Blume–Emery–Griffiths model on the honeycomb lattice, with J₁, K₁, h and D

The infinite honeycomb lattice consists of the integer points (x, y) with x − y not divisible by 3, with metric R² = x² + xy + y². Each site has a spin S = 0 or ±1, and H = Σ J SᵢSⱼ + Σ K Sᵢ²Sⱼ² + Σ D Sᵢ² − Σ h Sᵢ, counting each pair once, with couplings labelled by symmetry class.

class | R² | example | pairs per site
1 | 1 | (1,0) to (0,1) | 3/2

Bound the ground-state energy per site, E₀, for (J₁, K₁, h, D) = (3, 3, 2, 3), (3, 2, 8, 1), (4, −1, 1, 3) and (−2, 1, 1, 2).

With spatial averages M = ⟨S⟩, Q = ⟨S²⟩, C = ⟨SᵢSⱼ⟩ and X = ⟨Sᵢ²Sⱼ²⟩, the energy per site is E = (3/2)J₁C₁ + (3/2)K₁X₁ − hM + DQ. An inequality that holds in every state of a small cluster can be averaged over all the cluster's symmetry images. That makes it a linear constraint on these moments in any configuration, periodic or not. Below, a, b, c, … are the values on a cluster's sites, in order, and brackets give the classes of their pairs. Each step adds a constraint that the last optimum violates, and minimizes E again. The steps were picked from a wider search, with the final certificate known.

For (3, 3, 2, 3), E = −2M + 3Q + (9/2)C₁ + (9/2)X₁. Term by term, E ≥ −13/2 at the moments (M, Q, C₁, X₁) = (1, 0, −1, 0).
On the site a (1,0), the integer N = a has ⟨N⟩ = M and ⟨N²⟩ = Q, so N(N−1) ≥ 0 gives L₁ = −M + Q ≥ 0. It was −1 at the last optimum; now linear programming gives E ≥ −9/2 at (0, 0, −1, 0).
On (1,0), (0,1) [in class 1], (a+b)(a+b−1) ≥ 0 gives L₂ = −M + Q + C₁ ≥ 0. It was −1; now E ≥ −5/2 at (−1, 0, −1, 0).
On the sites of L₂, (a+b)(a+b+1) ≥ 0 gives L₃ = M + Q + C₁ ≥ 0. It was −2; now E ≥ −3/2 at (0, 1, −1, 0).
On the sites of L₂, ab + a²b² ≥ 0 in all 3² states, so L₄ = C₁ + X₁ ≥ 0. It was −1; now E ≥ 0 at (0, 0, 0, 0).
The certificate is E = (5/2)L₂ + (1/2)L₃ + (3/2)L₄ + 3X₁, in which no term is negative. From above, a search of periodic cells suggests S = 0 everywhere. Per cell SᵢSⱼ sums to 0 over 3 pairs, which matches the optimum, so E₀ = 0.
Relative to the ordering energy (a uniformly random configuration’s energy minus this one’s), 4, the gap went 163%, 113%, 63%, 38%, 0, and dropping one constraint reopens it to 38% (L₄). Dropping just L₂ or L₃ costs nothing. For general couplings the multipliers are (h + D)/2 on L₂, (D − h)/2 on L₃, (3J₁ − 2D)/2 on L₄ and (3K₁ + 2D − 3J₁)/2 on X₁. Varying h alone, the proof holds for −3 ≤ h ≤ 3. Above 3 the structure is beaten by S = +1 where x − y ≡ 1 mod 3; otherwise S = 0 (2-site cell), with moments (1/2, 1/2, 0, 0).

For (3, 2, 8, 1), E = −8M + Q + (9/2)C₁ + 3X₁. With L₁ to L₄, E ≥ −7 at (1, 1, 0, 0).
On the sites of L₂, (a+b−1)(a+b−2) ≥ 0 gives L₅ = 1 − 3M + Q + C₁ ≥ 0. It was −1; now E ≥ −13/3 at (2/3, 1, 0, 0).
On the sites of L₂, −a² − b² + a²b² ≥ −1 in all 3² states, so L₆ = 1 − 2Q + X₁ ≥ 0. It was −1; now E ≥ −7/2 at (1/2, 1/2, 0, 0).
The certificate is E + 7/2 = (5/2)L₁ + 4L₂ + (1/2)L₅ + 3L₆. Take S = +1 where x − y ≡ 1 mod 3; otherwise S = 0 (2-site cell). Per cell SᵢSⱼ sums to 0 over 3 pairs, which matches the optimum, so E₀ = −7/2.
Relative to the ordering energy, 2 + 7/2 = 11/2, the gap went 64%, 15%, 0, and dropping one constraint reopens it to 9.1% (L₅) or 15% (L₆). Dropping just L₁ or L₂ costs nothing. As X₁ = 2L₁ + L₂ − L₅ + L₆, and X₁ ≥ 0 always, any configuration within ε of E₀ has 0 ≤ X₁ ≤ (4/5)ε.

For (4, −1, 1, 3), E = −M + 3Q + 6C₁ − (3/2)X₁. With L₁ to L₆, E ≥ −9/2 at (0, 1, −1, 1).
The certificate is E + 9/2 = 2L₂ + L₃ + 3(1 + C₁) + (3/2)(1 − X₁). Take S = −1 where x − y ≡ 1 mod 3; otherwise S = +1 (2-site cell). Per cell SᵢSⱼ sums to −3 over 3 pairs, which matches the optimum, so E₀ = −9/2.
Relative to the ordering energy, 4/3 + 9/2 = 35/6, dropping one constraint reopens the gap to 17% (L₂) or 34% (L₃). For general couplings the multipliers are (h + D)/2 on L₂, (D − h)/2 on L₃, (3J₁ − 2D)/2 on (1 + C₁) and −3K₁/2 on (1 − X₁). Varying h alone, the proof holds for −3 ≤ h ≤ 3.

For (−2, 1, 1, 2), E = −M + 2Q − 3C₁ + (3/2)X₁. With L₁ to L₆, E ≥ −3 at (0, 0, 1, 0).
On the sites of L₂, (b−a)(b−a−1) ≥ 0 gives L₇ = Q − C₁ ≥ 0. It was −1; now E ≥ −1 at (1/2, 1/2, 1/2, 0).
On the sites of L₂, −ab + a²b² ≥ 0 in all 3² states, so L₈ = −C₁ + X₁ ≥ 0. It was −1/2; now E ≥ −1/2 at (1, 1, 1, 1).
The certificate is E + 1/2 = L₁ + L₇ + (3/2)L₈ + (1/2)(1 − C₁). Take S = +1 everywhere. Per cell SᵢSⱼ sums to 3 over 3 pairs, which matches the optimum, so E₀ = −1/2.
Relative to the ordering energy, 2 + 1/2 = 5/2, the gap went 100%, 20%, 0, and dropping one constraint reopens it to 40% (L₇) or 20% (L₈). Dropping just L₁ costs nothing. As M = 1 − L₁ + L₇ − (1 − C₁), and M ≤ 1 always, any configuration within ε of E₀ has 1 − 2ε ≤ M ≤ 1.

The searches whose results were kept took 0.2 s.